Two-mode Dicke model of 20 + 1 qubits

Qubits with Pauli matrices X, Y, Z form groups of N = 20 and 1, and Σₛ sums over group s. They couple to two untruncated modes through q = a + a†, q′ = b + b† and yₛ = ΣₛXᵢ/√Nₛ. In units of a's quantum,
H = a†a + b†b + 0.5Σ₁Zᵢ + Σ₂Zᵢ + 0.25qy₁ + 0.3qy₂ + 0.3q′y₂.
Enclose the ground energy E over all spin sectors, and ⟨q²⟩.

Bounds and percentage ranges are rounded outwards (lower ends down, upper ends up), and product states' energies are rounded up. Gaps and percentage errors come from the printed numbers.

With |A|² = A†A, a†a = |a − a†|²/4 + q²/4 − 1/2, so the commuting coordinates x = (q, q′, y₁, y₂) have the potential xᵀKx/4, with K = [1, 0, 0.5, 0.6; 0, 1, 0, 0.6; 0.5, 0, 0, 0; 0.6, 0.6, 0, 0]. The qubits' splittings are Δ = 1, 2. If each group were an oscillator (Holstein–Primakoff), the squared frequencies would be the eigenvalues of diag(1, 1, 1, 2)(K + diag(0, 0, 1, 2)), so z⁴ − 7z³ + 13.31z² − 8.87z + 1.74 = 0 and z ≈ 0.341, 0.812, 1.42, 4.43. The unrounded roots estimate E as (Σ√z − 5)/2 − 11 ≈ −11.10958. A product state with ⟨X⟩ = 0, 0, and each mode in its best Gaussian state, gives E ≤ −11.0000. Ritz's method on 15872 permutation-symmetric states about it gives E ≤ −11.1021, a gain of C ≈ 0.102.

From below, subtract |A|²/4 for one operator A on each mode and each qubit, as if the ground state were a Gaussian in x.
For a: A = (a − a†) + 0.918q − 0.044q′ + 0.271y₁ + 0.219y₂. Its commutator leaves (0.918 − 1)/2 = −0.041.
For b: A = (b − b†) − 0.044q + 0.959q′ + 0.01y₁ + 0.214y₂. Its commutator leaves (0.959 − 1)/2 = −0.0205.
For a qubit of group 1: A = −icY + 1.004(X − y₁/√20) + (0.269q + 0.01q′ + 0.965y₁ − 0.021y₂)/√20. Its own X has the weight 1.004 + (0.965 − 1.004)/20 = 1.00205, so c = 1/1.00205 ≈ 0.99795 makes the commutator supply 0.5Z. In the sum over the group, Σ(X − y/√N)² = N − y² and its cross terms cancel, so the group costs 20(c² + 1.004²)/4 ≤ 10.0197.
For the single qubit: A = −icY + 0.285q + 0.279q′ − 0.028y₁ + 1.453y₂, with c = 2/1.453. Adding 1.486²(y₂² − 1)/4 = 0 makes its cost (c² + 1.486²)/4 ≤ 1.0258.
Let W's rows be the linear forms in x that end each A. What is left of K is
K + diag(0, 0, 1.004², 1.486²) − WᵀW = [0.001754, 0.000383, 0.000057, −0.000082; 0.000383, 0.000442, 0.000496, −0.000767; 0.000057, 0.000496, 0.002466, −0.00054; −0.000082, −0.000767, −0.00054, 0.002789].
That is positive semidefinite, with the nonzero pivots 0.0018, 3.6e-4, 0.0018, 0.0011, so E ≥ −0.041 − 0.0205 − 10.0197 − 1.0258 = −11.107.

With more digits, and with parts of W left out:
restriction | lower bound | gap/C | time
no x in the modes' A (adiabatic) | −12.001 | 8.8 | 20 ms
W diagonal | −12.018 | 9.0 | 20 ms
no q or q′ in the qubits' A | −11.256 | 1.5 | 20 ms
no y in the modes' A | −11.170 | 0.67 | 20 ms
no restriction | −11.1047 | 0.025 | 20 ms
The oscillator estimate is too low by 4.7% to 7.4% of C.

Re-optimized squares give H + 0.05q² ≥ −11.046 and H − 0.05q² ≥ −11.1746. Subtracting E ≤ −11.1021 and dividing shows 1.122 ≤ ⟨q²⟩ ≤ 1.45 in the ground state, where a's vacuum has 1.

With one thing changed, and C taken afresh in each row:
change | product state's ⟨X⟩ | its energy | oscillator estimate | E | gap/C
mode–qubit couplings × 0.25 | 0, 0 | −11.0000000 | −11.0057548 | [−11.0057446, −11.0057375] | 0.0012
× 0.5 | 0, 0 | −11.00000 | −11.02368 | [−11.02350, −11.02338] | 0.0051
× 0.75 | 0, 0 | −11.00000 | −11.05620 | [−11.05508, −11.05443] | 0.012
× 1.5 | 0.211, 0.642 | −11.038 | unstable | [−11.330, −11.293] | 0.15
× 2 | 0.686, 0.955 | −12.340 | unstable | [−12.601, −12.419] | 2.3
each N × 4 | 0, 0 | −44.00000 | −44.10958 | [−44.10822, −44.10728] | 0.0088
each N × 20 | 0, 0 | −220.00000 | −220.10958 | [−220.10931, −220.10908] | 0.0021